Delsarte–Yudin and Cohn–Woo three-point bounds for 15 axes on ℝP⁷ with the Yukawa repulsion exp(−1.5r)/r

N = 15 undirected axes in ℝ⁸ act as classical particles. Two at an angle θ have the distance r = sin θ. The energy E sums exp(−1.5r)/r over all 105 pairs, and E₀ is its minimum.

Bounds are rounded outwards (lower ones down, upper ones up). The percentages that pairs and triples leave or close come from the printed bounds.

Write exp(−1.5r)/r as f(t), with t = cos²θ. The zonal polynomials of ℝP⁷ are P₁ = (8t − 1)/7, P₂ = (40t² − 20t + 1)/21, P₃ = (896t³ − 840t² + 180t − 5)/231, P₄ = (3840t⁴ − 5376t³ + 2240t² − 280t + 5)/429, … By the addition theorem, each structure factor S_k = 1 + (2/15) Σ_pairs P_k(t) is a sum of squares. For h = Σ c_k P_k,
E = 112.5 c₀ − 7.5 h(1) + Σ_pairs (f − h) + 7.5 Σ_(k≥1) c_k S_k,
so E₀ ≥ 112.5 c₀ − 7.5 h(1) if h ≤ f and c₁, c₂, … ≥ 0.

Where should h touch f? The uniform moments are ⟨t^j⟩ = 1/8, 3/80, … If S₁ to S_m vanished, a particle's 14 partners would have Σ t^j = 15⟨t^j⟩ − 1 = 7/8, −7/16, … up to j = m. Rule m, the Gauss or Radau quadrature for these sums, puts w partners at each root t of a polynomial. As f's derivatives are nonnegative, its Hermite interpolant there is an h ≤ f. Each has c_k ≥ 0, and proves E₀ ≥ 7.5 Σ w f. The last column is the rule's own 1 + Σ w P_(m+1)(t), which no real configuration can make negative. All entries are calculated from the unrounded t and w.
m | polynomial | t (w) | f(t) | lower bound | S_(m+1)
1 | 16t − 1 | 1/16 (14) | 0.2417 | 25.3774 | 0.94
At m = 2, the rule has a root outside (0, 1). Rule 1 has S₃ = 1.2, S₄ = 0.84, S₅ = 1.1, S₆ = 0.94, S₇ = 1.0, and nothing negative up to k = 12, so by duality those degrees add nothing.

The tangent at t = 0.06 is, to 6 decimals,
h = 0.240902 + 0.314493(t − 0.06)
= 0.222032 + 0.314493t
= 0.261344 + 0.275181 P₁.
Here f − h = (t − 0.06)² f⁽²⁾(ξ)/2 ≥ 0, h(1) = 0.536525 and E₀ ≥ 25.377.

Rule 1 needs equiangular axes with Σ_z (x·z)(z·y) = (15/8) x·y. Among the 13 triangles on a pair, positive minus negative products of cosines would number (−1/8)/√t = −0.5, so 6.25 would be positive, which isn't an integer. About one particle, each of its partners would see others at azimuthal cosines 0.2 (×6.25), −0.333 (×6.75), so (from the unrounded values) their structure factors on S⁶ would start 0, 0, 1.2, 0.88, 1.07, 1.25.

For three distinct particles x, y, z let u = x·y, v = x·z, p = y·z − uv and q = (1 − u²)(1 − v²). The zonal polynomials of the azimuths about x become Q₀ = 1, Q₁ = p, Q₂ = (7p² − q)/6, Q₃ = (3p³ − pq)/2, Q₄ = (33p⁴ − 18p²q + q²)/16, Q₅ = (143p⁵ − 110p³q + 15pq²)/48, … Averaged over triples, for i, j of the parity of k, M_k[i, j] = 13⟨u^i v^j Q_k⟩ + ⟨u^(i+j) (1 − u²)^k⟩ is positive semidefinite, by the same addition theorem, and the Gram determinant requires q ≥ p². A semidefinite program adds this up to total degree D, and interval arithmetic verifies its bound (D = 20 lost precision and is left out).
D | moments | nearest shells t (w) with w > 0.06, uncertified | lower bound | seconds
8 | 14 | 0.06 (14) | no gain | 0.3
12 | 33 | 0.06 (14) | no gain | 0.3
16 | 63 | 0.06 (14) | no gain | 0.8

The best of 1000 numerical descents has, numerically, 5 kinds of site (6 + 3 + 3 + 2 + 1), with t from 0.025 to 0.111. Its verified energy gives 25.3774 ≤ E₀ ≤ 25.4015. Random positions average 29.046, so the correlation energy (the amount that the upper bound saves) is 3.645. Pairs alone leave 0.66% of the correlation energy. Triples close 0% of that at D = 8, 0% at D = 12 and 0% at D = 16, leaving 0.66%.